Barta and Temple with polynomials for a quadratic potential in a box

(a) A particle in the interval 0 < x < 1, with ψ = 0 on the boundary, has H = −d²/dx² + V with V = −2x² (ħ²/2m = 1). E₀ is its lowest energy. Enclose E₀.
(b) As in (a), with V = −12x².
(c) As in (a), with V = −20x².

Bounds are rounded outwards (lower ones down, upper ones up), the second level without V is rounded down, and energy variances are rounded up. Gaps and percentages come from the rounded numbers as printed.

(a) Writing ψ = xf(x) makes f a radial function in 3 dimensions, with ∇²f = f″ + 2f′/x and weight x².

If f > 0 inside, Barta's inequality gives E₀ ≥ inf U, where U = Hf/f.

For f = (1 − x²)(1 − 3x²/7) = 1 − 10x²/7 + 3x⁴/7, Hf = 60/7 − 74x²/7 + 20x⁴/7 − 6x⁶/7, and
  (7 − 3x²)(U − 60/7) = 82x²/7 + 6x⁴ ≥ 0
so E₀ ≥ 60/7 > 8.5714.

Without V the second level of this sector is 4π² > 39. As
  V + 2 = 2 − 2x² = 2(1 − x²) ≥ 0
H's second level is E₁ ≥ 39 − 2 = 37 = ρ. If E₁ ≥ ρ, then (H − E₀)(H − ρ) ≥ 0, so a state of mean energy η < ρ and variance σ² gives Temple's bounds η − σ²/(ρ − η) ≤ E₀ ≤ η.

For f = 1 − 17x²/12 + 5x⁴/12, (H − 9)f = −1/2 + 29x²/12 − 11x⁴/12 − 5x⁶/6. Averaging over the normalized measure, ⟨xⁿ⟩ = 3/(n + 3). Then
  ‖f‖² = ⟨1 − 17x²/6 + 409x⁴/144 − 85x⁶/72 + 25x⁸/144⟩ = 1 − 17/10 + 409/336 − 85/216 + 25/528 = 3557/20790
  (f, (H − 9)f) = ⟨−1/2 + 25x²/8 − 655x⁴/144 + 53x⁶/36 + 115x⁸/144 − 25x¹⁰/72⟩ = −1/2 + 15/8 − 655/336 + 53/108 + 115/528 − 25/312 = 5839/108108
  ‖(H − 9)f‖² = ⟨1/4 − 29x²/12 + 973x⁴/144 − 259x⁶/72 − 51x⁸/16 + 55x¹⁰/36 + 25x¹²/36⟩ = 1/4 − 29/20 + 139/48 − 259/216 − 153/176 + 55/156 + 5/36 = 9181/77220
so η = 9 + (5839/108108)/(3557/20790) = 861533/92482 and σ² = (9181/77220)/(3557/20790) − (29195/92482)² < 0.596. Thus E₀ ≥ 861533/92482 − 0.596/(37 − 861533/92482) > 9.2941.

So 9.2941 ≤ E₀ ≤ 9.3157, a gap of 0.22% of the kinetic energy (9.87). Numerically (uncertified) E₀ ≈ 9.29978. On the same scale the lower bounds 8.5714 and 9.2941 miss it by 7.4% and 0.058%, and the upper by 0.16%.

(b) For f = (1 − x²)(1 − x²/4) = 1 − 5x²/4 + x⁴/4, Hf = 15/2 − 17x² + 15x⁴ − 3x⁶, and
  (2 − x)(1 − x)(1 + x)(2 + x)(U − 16/3) = 26/3 − 124x²/3 + 164x⁴/3 − 12x⁶ = (x² − 1/2)²(29/2 − 12x²) + (169/6)(x² − 11/26)² ≥ 0
so E₀ ≥ 16/3 > 5.3333.

For f = (1 − x²)(1 − x²/10 − x⁴/5) = 1 − 11x²/10 − x⁴/10 + x⁶/5, Hf = 33/5 − 10x² + 24x⁴/5 + 6x⁶/5 − 12x⁸/5, and
  (1 − x)(1 + x)(2 − x²)(5 + 2x²)(U − 181/30) = 17/3 − 1009x²/30 + 1621x⁴/30 − x⁶/15 − 24x⁸ = (x² − 7/20)²[(1 − x²)(613/15 + 24x²) + 43/10] + 107/800 + 99x²/2000 ≥ 0
so E₀ ≥ 181/30 > 6.0333.

As
  V + 12 = 12 − 12x² = 12(1 − x²) ≥ 0
H's second level is E₁ ≥ 39 − 12 = 27 = ρ.

For f = 1 − 7x²/6 + x⁶/6, (H − 6)f = 1 − 5x² + 7x⁴ − x⁶ − 2x⁸. Averaging over the normalized measure, ⟨xⁿ⟩ = 3/(n + 3). Then
  ‖f‖² = ⟨1 − 7x²/3 + 49x⁴/36 + x⁶/3 − 7x⁸/18 + x¹²/36⟩ = 1 − 7/5 + 7/12 + 1/9 − 7/66 + 1/180 = 32/165
  (f, (H − 6)f) = ⟨1 − 37x²/6 + 77x⁴/6 − 9x⁶ − 5x⁸/3 + 7x¹⁰/2 − x¹²/6 − x¹⁴/3⟩ = 1 − 37/10 + 11/2 − 3 − 5/11 + 21/26 − 1/30 − 1/17 = 2224/36465
  ‖(H − 6)f‖² = ⟨1 − 10x² + 39x⁴ − 72x⁶ + 55x⁸ + 6x¹⁰ − 27x¹² + 4x¹⁴ + 4x¹⁶⟩ = 1 − 6 + 117/7 − 24 + 15 + 18/13 − 27/5 + 12/17 + 12/19 = 5344/146965
so η = 6 + (2224/36465)/(32/165) = 2791/442 and σ² = (5344/146965)/(32/165) − (139/442)² < 0.0886. Thus E₀ ≥ 2791/442 − 0.0886/(27 − 2791/442) > 6.3101.

So 6.3101 ≤ E₀ ≤ 6.3145, a gap of 0.044% of the kinetic energy (10.0). Numerically (uncertified) E₀ ≈ 6.31271. On the same scale the lower bounds 5.3333, 6.0333 and 6.3101 miss it by 9.8%, 2.8% and 0.026%, and the upper by 0.018%.

(c) For f = (1 − x²)(1 + x²/3) = 1 − 2x²/3 − x⁴/3, Hf = 4 − 40x²/3 + 40x⁴/3 + 20x⁶/3, and
  (1 − x)(1 + x)(3 + x²)(U − 69/40) = 273/40 − 731x²/20 + 1669x⁴/40 + 20x⁶ = (x² − 7/20)²(390/7 + 20x²) + 3x⁴/280 ≥ 0
so E₀ ≥ 69/40 > 1.72.

For f = (1 − x²)(1 + 2x²/5 − 13x⁴/25) = 1 − 3x²/5 − 23x⁴/25 + 13x⁶/25, Hf = 18/5 − 8x²/5 − 246x⁴/25 + 92x⁶/5 − 52x⁸/5, and
  (1 − x)(1 + x)(25 + 10x² − 13x⁴)(U − 7/2) = 5/2 + 25x²/2 − 331x⁴/2 + 829x⁶/2 − 260x⁸ = (x² − 1/3)²[(1 − x²)(113/6 + 260x²) + 10/3] + 1/27 + 13x²/27 + 2x⁴ ≥ 0
so E₀ ≥ 7/2 = 3.5.

As
  V + 20 = 20 − 20x² = 20(1 − x²) ≥ 0
H's second level is E₁ ≥ 39 − 20 = 19 = ρ.

For f = 1 − 5x²/4 + x⁴/4, (H − 4)f = 7/2 − 20x² + 24x⁴ − 5x⁶. Averaging over the normalized measure, ⟨xⁿ⟩ = 3/(n + 3). Then
  ‖f‖² = ⟨1 − 5x²/2 + 33x⁴/16 − 5x⁶/8 + x⁸/16⟩ = 1 − 3/2 + 99/112 − 5/24 + 3/176 = 89/462
  (f, (H − 4)f) = ⟨7/2 − 195x²/8 + 399x⁴/8 − 40x⁶ + 49x⁸/4 − 5x¹⁰/4⟩ = 7/2 − 117/8 + 171/8 − 40/3 + 147/44 − 15/52 = −53/1716
  ‖(H − 4)f‖² = ⟨49/4 − 140x² + 568x⁴ − 995x⁶ + 776x⁸ − 240x¹⁰ + 25x¹²⟩ = 49/4 − 84 + 1704/7 − 995/3 + 2328/11 − 720/13 + 5 = 15179/12012
so η = 4 + (−53/1716)/(89/462) = 8885/2314 and σ² = (15179/12012)/(89/462) − (371/2314)² < 6.54. Thus E₀ ≥ 8885/2314 − 6.54/(19 − 8885/2314) > 3.40.

So 3.50 ≤ E₀ ≤ 3.84, a gap of 3.3% of the kinetic energy (10.3). Numerically (uncertified) E₀ ≈ 3.752. On the same scale the lower bounds 1.72, 3.50 and 3.40 miss it by 20%, 2.4% and 3.4%, and the upper by 0.85%.